Model of an ion on its carrier and first blue sideband: lowest level of a sector

A doublet (σz = ±1, σ₊ = σ₋† = |↑⟩⟨↓|) couples to an untruncated oscillator a. In units of a's quantum,
H = a†a + 1.5σz + 0.5(σ₊ + σ₋) + 0.4(a†σ₊ + aσ₋).
Enclose the lowest energy E among the states that H connects to |0,↑⟩ (no quanta).

Bounds are rounded outwards (lower ones down, upper ones up). Gaps, misses and percentage errors come from the printed numbers.

aσ₋ annihilates |0,↑⟩, and σ₋ and a†σ₊ alternately generate |0,↑⟩, |0,↓⟩, |1,↑⟩, |1,↓⟩, |2,↑⟩, …. In this chain d(n) = ⟨n|H|n⟩ and β(n) = ⟨n−1|H|n⟩², counting sites from 0.
|j,↑⟩: d(2j) = j + 1.5, β(2j) = 0.16j.
|j,↓⟩: d(2j+1) = j − 1.5, β(2j+1) = 0.25.
Thus d = 1.5, −1.5, 2.5, −0.5, 3.5, 0.5, 4.5, 1.5, … and β = 0, 0.25, 0.16, 0.25, 0.32, 0.25, 0.48, 0.25, ….

For any weight q > 0, a link can lower the energy by at most qψ(n)² + (β/q)ψ(n−1)², by a completed square. So H ≥ diag R, with R(n) = d(n) − q(n) − β(n+1)/q(n+1) and q(0) = 0. The weights q(2j) = j and q(2j+1) = 0.08 give
R(2j) = j + 1.5 − j − 3.125 = −1.625,
R(2j+1) = j − 1.5 − 0.08 − 0.16 = j − 1.74.
So R = −1.625, −1.74, −1.625, −0.74, −1.625, … and E ≥ R(1) = −1.74.

Now keep sites 0 to 4 exact. For the tail, q(2j) = 0.8j and q(2j+1) = 0.8 give
R(2j) = j + 1.5 − 0.8j − 0.3125 = 0.2j + 1.1875,
R(2j+1) = j − 1.5 − 0.8 − 0.2 = j − 2.5.
Beyond site 4, R(n) ≥ R(5) = −0.5 ≥ x = −1.6213, so there the pivots of H − x, eliminated inwards by p(n) = d(n) − x − β(n+1)/p(n+1), are at least q(n). From q(5) = 0.8, rounding down:
p(4): 5.1213 − 0.25/0.8 → 4.8088
p(3): 1.1213 − 0.32/4.8088 → 1.0547
p(2): 4.1213 − 0.25/1.0547 → 3.8842
p(1): 0.1213 − 0.16/3.8842 → 0.0801
p(0): 3.1213 − 0.25/0.0801 → 0.0002
All are positive, so E ≥ −1.6213. The state ψ = (16, −100, 10, −5, 1) has Σψ² = 10382 and Σdψ² = 384 − 15000 + 250 − 12.5 + 3.5 = −14375, and the links subtract 2(1600√0.25 + 1000√0.16 + 50√0.25 + 5√0.32) ≥ 2455.6, so ⟨H⟩ ≤ (−14375 − 2455.6)/10382 ≤ −1.6211.

The coupling lowers the level by S = d(1) − E ≈ 0.121. Each row is a separate certificate, whose pivots keep more digits than the worked ones.
last site kept | lower (pivots) | upper (chain cut there) | gap/S | time
1 | −1.78 | −1.58 | 1.7 | 3 ms
2 | −1.6221 | −1.6189 | 0.026 | 3 ms
3 | −1.62165 | −1.62114 | 0.0042 | 3 ms
4 | −1.6212871 | −1.6212777 | 7.8e-5 | 4 ms
5 | −1.62128147 | −1.62128110 | 3.1e-6 | 4 ms
6 | −1.6212812435 | −1.6212812360 | 6.2e-8 | 3 ms

The bound −1.74 misses by 98% of S, of which 5.3% is ⟨R⟩ − R(1) and 94.7% the dropped squares. Uncertified, ⟨a†a⟩ ≈ 0.0126 and ⟨σz⟩ ≈ −0.930.

Second-order perturbation theory about site 1 gives −1.5 − 0.25/3 − 0.16/4 ≈ −1.6233, which is too low by 1.7% of S.

With the couplings scaled by λ, new round weights, and the miss and S taken from each row's upper bound:
λ | bound from the least R | E | its miss/S
0.25 | −1.51625 | [−1.50770, −1.50769] | 111%
0.5 | −1.5650 | [−1.5308, −1.5307] | 112%
1.5 | −2.110 | [−1.768, −1.767] | 128%
2 | −2.460 | [−1.965, −1.964] | 107%
3 | −3.440 | [−2.489, −2.488] | 96%